Torsional levels of (E)-3-chloroacrolein

Let φ be the O–C–C–C dihedral angle of (E)-3-chloroacrolein (SMILES O=C/C=C/Cl). In cm⁻¹, on 2π-periodic functions,

H = −(d/dφ)F(d/dφ) + V, F = 3.23 + 0.64 cos φ + 0.19 cos 2φ,
V = 1588 + 85 cos φ − 1392 cos 2φ + 161 cos 3φ + 50 cos 4φ.

V was fitted to MP2/def2-TZVP energies along a relaxed scan (rms error 9 cm⁻¹), and F to the inverse reduced moment of inertia; the rounded numbers define H. Let E₀ < E₁ < … be the levels whose states are even in φ. Bound the ground level E₀ and the spacings above it, and find what they prove about the shape of (E)-3-chloroacrolein. All claims are about this model, not about experiment.

Bounds, including derived ones, the tabulated min U and any figure marked "at least", are rounded outwards (lower ones down, upper ones up). Percentages come from the printed numbers.

Between 0° and 180°, V peaks at 94° (3042.3). The well at 0° has V = 492.000 and V″ = 3234.00, so its harmonic quantum is √(2·4.06000·3234.00) = 162.050 and its harmonic ground level 573.025. The well at 180° has V = 0.000 and V″ = 6302.00, so its harmonic quantum is √(2·2.78000·6302.00) = 187.187 and its harmonic ground level 93.594.

For any S(φ), Barta's inequality with exp S gives E₀ ≥ min U, where U = V − (FS′)′ − FS′². A cosine series S makes U a polynomial in cos φ, whose minimum is checked by Sturm's theorem.

S = −27 cos φ gives U ≈ 445.3 − 116.3 cos φ − 301.2 cos 2φ + 269.9 cos 3φ + 84.6 cos 4φ, with the minima 85.5 at 43° and 75.1 at 180°.

S = −29.54 cos φ + 0.96 cos 2φ gives a U with the minima 92.893 at 49° and 92.692 at 173°.

S = −29.8064235 cos φ + 1.71345335 cos 2φ + 0.35946239 cos 3φ gives a U with the minima 412 at 0°, 92.921863 at 138°, 92.921710 at 168° and 92.921710 at 180°.

cosines in S | best min U found | distance to the upper bound 92.921724, relative to the zero-point energy 92.9 | time
1 | 75.0 | 19% | 80 ms
2 | 92.69 | 0.25% | 100 ms
3 | 92.921709 | 1.6×10⁻⁵% | 200 ms

Excited levels need another argument. Keep cos mφ for m ≤ M. Within the omitted waves H ≥ 2.77m², and only the first 4 of them couple back, so a finite matrix bounds every level from below. That floor passes E₂ only from m ≈ √(572.7/2.77) = 14.4. The upper ends are Ritz values, and the results after this table use M = 36. Rows that would repeat the one above are left out.

M | E₀ | E₂ | time
6 | [−261, 159] | [223, 1087] | 7 ms
12 | [38, 96] | [301, 573] | 10 ms
18 | [92.895, 92.934] | [572.72574, 572.72586] | 20 ms
24 | [92.921714, 92.921732] | [572.725848, 572.725849] | 20 ms
30 | [92.921723, 92.921724] | [572.725848, 572.725849] | 30 ms

In this table Barta's bound with 3 cosines is passed at M = 24. The lowest harmonic level, 93.594, is too high by at least 0.67.

With E₁ in [459.4047, 459.4048], the spacing E₁ − E₀ is 366.48 to 366.49. The same truncation works in the other sector, where the bounds are subtracted before rounding. Among sin mφ, the lowest level is 184.58 to 184.59 above E₀. E₀ is about 2949.4 below the lowest peak, at 94°.

Which levels belong to the well at 0°? A Ritz vector's residual, over the certified distance to the neighbouring levels, bounds the error in any probability (Davis–Kahan), here by 4×10⁻⁶. The weights from 0° to 94°, with its symmetric images, are:

level | energy | weight
E₀ | [92.921723, 92.921724] | ≤ 0.001
E₁ | [459.4047, 459.4048] | ≤ 0.001
E₂ | [572.725848, 572.725849] | ≥ 0.999

So E₂ is the first of these levels to lie mostly in that range, and it is below the well's rim, 3042.3. That conformer of (E)-3-chloroacrolein is 479.80 to 479.81 cm⁻¹ above the ground level. Against the well at 180°, the minima alone would say 492.00, and the harmonic levels 479.43.

Gaps and ratios use the printed bounds unless stated. Intermediate decimals and uncertified values are each rounded from full precision.